Two-electron density-matrix bounds for FSiO with O–Si–F at 90°, (5e, 4o)

The model geometry is Cs, with these bond lengths in Å: Si–O 1.54; Si–F 1.62. Angle: F–Si–O 126°. From there the angle O–Si–F is set to 90°. H is the Coulomb Hamiltonian of 5 electrons in the 4 natural orbitals of a ²A′ CASSCF/def2-SVP solution, with 13 inner orbitals (11 a′, 2 a″) kept full. This finite model is defined by its integrals in double precision, and its lower bounds say nothing about the continuum.

Orbitals (Cs labels; main atomic weights):
1 (a″): O 2pπ
2 (a′): on Si; Si 3s 63%, Si 3p 31%
3 (a′): O 2p
4 (a″): Si 3pπ

The determinant Φ with occupations |2210⟩ and unpaired spins up lies at −462.9888 hartree. E is H's lowest doublet eigenvalue, in millihartree (mEh) from there, and −E will be called the correlation energy. How closely does each positivity condition bound E, and what does it forbid?

Energy bounds are rounded outwards (lower ones down, upper ones up). The gaps and percentages that follow come from the printed numbers, and are rounded up where marked ≤ and down where marked ≥.

⟨H⟩ is linear in the one- and two-electron density matrices (the moments), so its minimum under conditions that every state obeys is a lower bound, here certified in interval arithmetic. The minimizing moments are called the optimum. With annihilators a, occupations n = a†a and their total N, ⟨B†B⟩ ≥ 0 for any linear combination B of monomials aa (D), a†a† (Q) or a†a (G). For aaa (T1), the three-electron terms cancel in ⟨B†B + BB†⟩ ≥ 0. With S_z = S = 1/2, the sum rules are ⟨X(N↑ − 3)⟩ = ⟨X(N↓ − 2)⟩ = ⟨XS₊⟩ = 0 for X = 1 or a†a. They fix 3 ↑↑, 6 ↑↓ and 1 ↓↓ electron pairs, and 0, 2 and 1 hole pairs. The 110 distinct moments fill blocks of these sizes.
operators | A′ | A″
D, Q, ΔS_z = 0 | 8 | 8
D, Q, ΔS_z = ±1 | 2 | 4
G, ΔS_z = 0 | 16 | 16
G, ΔS_z = ±1 | 8 | 8
T1, ΔS_z = ±1/2 | 12 | 12
T1, ΔS_z = ±3/2 | 2 | 2

H couples Φ by V = 94 mEh to a function with occupations |2012⟩ that lies Δ = 562 above it, so those two alone reach about Δ/2 − √(V² + Δ²/4) = −15. Full CI (10 ²A′ functions) gives a state Ψ with the leading weights |2210⟩ 0.9585, |2012⟩ 0.0275, |1121⟩ 0.0112, |2102⟩ 0.0019, |0212⟩ 0.0006 and occupations 1.987, 1.932, 1.009, 0.072. Ψ proves E ≤ −21.6524 and is numerically exact, so a lower bound's gap to that is its own slack. Among cheaper upper bounds, CISD (9 functions) gives −21.566, with excitations counted by orbital occupations.

In the ladder, Pauli caps each spin orbital at one electron. An eigenvalue is the least value of a condition's mean square over B with coefficients of norm 1, and the last column has those below −10⁻⁵ of the next two conditions, at each optimum.
conditions | E ≥ | gap | gap over −E | seconds | eigenvalues
D | −1060 | 1038.3476 | 4796% | 0.02 | Q −1.5, G −3.8
D+Pauli | −942 | 920.3476 | 4251% | 0.02 | Q −0.99, G −2.5
DQ | −39.12 | 17.4676 | 81% | 0.02 | G −0.19, T1 −0.20
DG | −23.534 | 1.8816 | 8.7% | 0.04 | Q −0.013, T1 −0.016
DQG | −22.038 | 0.3856 | 1.8% | 0.05 | T1 −0.0029
DQG+T1 | −21.6525 | 0.0001 | ≤ 0.00047% | 0.06 | –

D alone lets orbital 2 [on Si] hold 2.50 electrons, and Pauli closes 11% of the D gap.

The D+Pauli optimum violates Q, for example on orbital 2 [on Si]. For B = a†₂↑a†₂↓, B†B = (1−n₂↑)(1−n₂↓) = 1 − n₂↑ − n₂↓ + n₂↑n₂↓ has the mean 0.028 in Ψ, but −0.752 in that optimum. In all, Q closes 98% of the D+Pauli gap. Imposing this inequality alone gives E ≥ −774, or 19% of the gain from Q.

The DQ optimum violates G, for example on orbitals 1 [O 2pπ], 2 [on Si] and 4 [Si 3pπ]. Take B₁ = a†₂↑a₄↓ and B₂ = a†₁↑a₂↓.
rounded mean of | Ψ | DQ
B₁†B₁ = (1−n₂↑)n₄↓ = n₄↓ − n₂↑n₄↓ | 0.028 | 0.032
B₂†B₂ = (1−n₁↑)n₂↓ = n₂↓ − n₁↑n₂↓ | 0.001 | −0.004
B₁†B₂ = a†₄↓a₂↑a†₁↑a₂↓ = −a†₁↑a†₄↓a₂↓a₂↑ | −0.001 | 0.049
The last column's −0.004 for B₂ is already impossible, and the cross term makes it worse. For B = B₁ − B₂, ⟨B†B⟩ = 0.032 − 0.004 − 2×0.049 = −0.070, against 0.031 in Ψ. In all, G closes 98% of the DQ gap. Imposing this 2×2 block alone gives E ≥ −36.51, or 15% of the gain from G. All of G on these 3 orbitals gives E ≥ −26.71, or 73% of that gain.

The DG optimum violates Q, for example on orbitals 1 [O 2pπ] and 4 [Si 3pπ]. Take B₁ = a†₄↑a†₄↓ and B₂ = a†₁↑a†₁↓.
rounded mean of | Ψ | DG
B₁†B₁ = (1−n₄↑)(1−n₄↓) = 1 − n₄↑ − n₄↓ + n₄↑n₄↓ | 0.959 | 0.953
B₂†B₂ = (1−n₁↑)(1−n₁↓) = 1 − n₁↑ − n₁↓ + n₁↑n₁↓ | 0.001 | −0.001
B₁†B₂ = a₄↓a₄↑a†₁↑a†₁↓ = a†₁↑a†₁↓a₄↓a₄↑ | −0.023 | −0.063
The last column's −0.001 for B₂ is already impossible, and the cross term makes it worse. For B = B₁ + 10B₂, ⟨B†B⟩ = 0.953 − 100×0.001 − 20×0.063 = −0.407, against 0.599 in Ψ. In all, Q closes 80% of the DG gap. Imposing this 2×2 block alone gives E ≥ −23.375, or 11% of the gain from Q. All of Q on these 2 orbitals gives E ≥ −23.343, or 13% of that gain.

The DQG optimum violates T1, for example on orbitals 2 [on Si], 3 [O 2p] and 4 [Si 3pπ]. For B = a₄↑a₃↓a₂↓ (braces are anticommutators), {B†, B} = n₂↓n₃↓n₄↑ + (1−n₂↓)(1−n₃↓)(1−n₄↑) = 1 − n₂↓ − n₃↓ − n₄↑ + n₂↓n₃↓ + n₂↓n₄↑ + n₃↓n₄↑ has the mean 0.0008 in Ψ, but −0.0018 in that optimum. In all, T1 closes 99.97% of the DQG gap. Imposing this inequality alone gives E ≥ −22.022, or 4.2% of the gain from T1. All of T1 on these 3 orbitals gives E ≥ −21.957, or 21% of that gain.

The optima's moments, here and above, are uncertified. In this selection, n with no arrow counts both spins, and S is an orbital's spin.
rounded mean of | Ψ | DQG+T1 | DQG | DQ
n₁ | 1.987 | 1.987 | 1.981 | 1.736
n₂ | 1.932 | 1.932 | 1.932 | 1.735
n₃ | 1.009 | 1.009 | 1.014 | 1.214
n₄ | 0.072 | 0.072 | 0.073 | 0.315
a†₄↑a†₄↓a₂↓a₂↑ | −0.162 | −0.162 | −0.163 | −0.144
a†₄↑a†₄↓a₁↓a₁↑ | −0.023 | −0.023 | −0.031 | −0.151
S₁·S₄ | −0.007 | −0.007 | −0.008 | −0.102

So −21.6525 ≤ E ≤ −21.6524. CISD provably holds at least 21.566/22.038 ≥ 97.8% of the correlation energy by DQG, and 21.566/21.6525 ≥ 99.6% by DQG+T1.